How low can the lattice energy of rigid-ion Ga₂MoS₆ be, over all crystal structures?

Ions are modelled as classical hard spheres with central point charges: Ga³⁺ of radius 0.6 Å, Mo⁶⁺ of radius 0.45 Å and S²⁻ of radius 1.85 Å. Two ions that don't overlap have the energy Z_i Z_j/r, with r in Å, so the unit is e²/(4πε₀ Å), about 14.4 eV. The radii only define a model, which needn't reproduce a real compound. Bound E₀, the infimum of the Ewald energy per formula unit over all periodic arrangements with the composition Ga₂MoS₆, at any density and with any cell.

Bounds are rounded outwards (lower ones down, upper ones up), and the separate crystals' energies up. Gaps come from the printed bounds, as does the final percentage saved, which is rounded up.

Onsager spreads each charge over its ion's surface. By Newton's theorem no pair energy changes, and the total with the self-energies Z²/(2R) is a nonnegative field energy. So E₀ ≥ −(18/0.6 + 36/0.45 + 24/1.85)/2 ≈ −(30 + 80 + 12.973)/2 ≥ −61.5. Shells of like sign may overlap, since that only lowers their repulsion. So the cations' shells can grow by δ if the anions' shrink by δ. The best δ solves 18/(0.6 + δ)² + 36/(0.45 + δ)² = 24/(1.85 − δ)², and δ = 0.91 gives E₀ ≥ −(18/1.51 + 36/1.36 + 24/0.94)/2 ≈ −(11.9205 + 26.4706 + 25.5319)/2 ≥ −31.97.

The contact distances are Ga–Ga 1.2, Ga–Mo 1.05, Ga–S 2.45, Mo–Mo 0.9, Mo–S 2.3, S–S 3.7, and the radius ratios are 0.32 and 0.24. Each structure type (or its antitype) below has its free parameters tuned within a range and is shrunk until ions touch. Only the nearest shells are listed.
type | S around Ga | S around Mo | touching, to 0.5% | volume (Å³) | E, at most
K₂PtCl₆ | 12 at 3.81, 12 at 6.53 | 6 at 2.62, 24 at 6.05 | S–S | 312 | −20.05
The first is Fm-3m with a = 10.77, Ga at (1/4, 1/4, 1/4), Mo at (0, 0, 0), S at (0.243, 0, 0). Separate crystals, Ga₂S₃ (corundum type, −9.589) + MoS₃ (ReO₃ type, −13.689), give −23.27, which is lower.
The K₂PtCl₆ type lies 11.92 above the better smearing bound. No shells overlap in it, so all of that is field energy.

More generally, replace each pair energy by a smooth h_ij(r) that is no larger beyond contact. If the matrix of Fourier transforms ĥ_ij(k) is positive semidefinite, the sum of h over all pairs and self-pairs is a sum of squares over k, so E₀ ≥ −[2h_GaGa(0) + h_MoMo(0) + 6h_SS(0)]/2. A semidefinite program takes h_ij as a Gaussian-smoothed pair energy plus a polynomial in r² times a Gaussian, and interval arithmetic verifies it. Its dual is the relaxed optimum, a set of neighbour shells (uncertified, and counted only above 0.02 neighbours) that no crystal need have. Gaps are relative to the best lattice energy found.
method | S touching Ga | S touching Mo | h_GaGa(0), h_MoMo(0), h_SS(0) | lower bound | gap | seconds (per Gaussian width)
ionic radii | – | – | 15.000, 80.000, 2.162 | −61.5 | 164% | –
shifted radii | – | – | 5.960, 26.471, 4.255 | −31.97 | 37% | –
degree 3 | 3.24 | 7.61 | 4.205, 18.112, 4.251 | −26.02 | 12% | 0.9
degree 7 | 3.42 | 6.78 | 4.290, 18.440, 3.987 | −25.48 | 9.5% | 2.2
degree 15 | 3.36 | 6.72 | 4.271, 18.357, 3.989 | −25.42 | 9.2% | 4.4
Degree 23 gave no better verified bound. So −25.42 ≤ E₀ ≤ −23.27.

nearest shells | relaxed optimum | K₂PtCl₆ type
Ga around Ga | 1.2 at 4.79, 7.36 at 5.96 | 6 at 5.38, 12 at 7.61
Mo around Ga | 3.1 at 4.66, 1.43 at 7.65 | 4 at 4.66, 12 at 8.93
S around Ga | 3.36 at 2.45, 14.7 at 5.14 | 12 at 3.81, 12 at 6.53
Mo around Mo | 4.53 at 4.53, 7.43 at 5.63 | 12 at 7.61, 6 at 10.77
S around Mo | 6.72 at 2.30, 31.5 at 5.00 | 6 at 2.62, 24 at 6.05
S around S | 12.2 at 3.70, 15.1 at 5.73 | 4 at 3.70, 4 at 3.91
Without the hard cores between like charges, the bound falls to −28.65, and the optimum has S–S pairs at 2.50.

So forming Ga₂MoS₆ from the separate crystals above can save at most 9.3% of their lattice energy.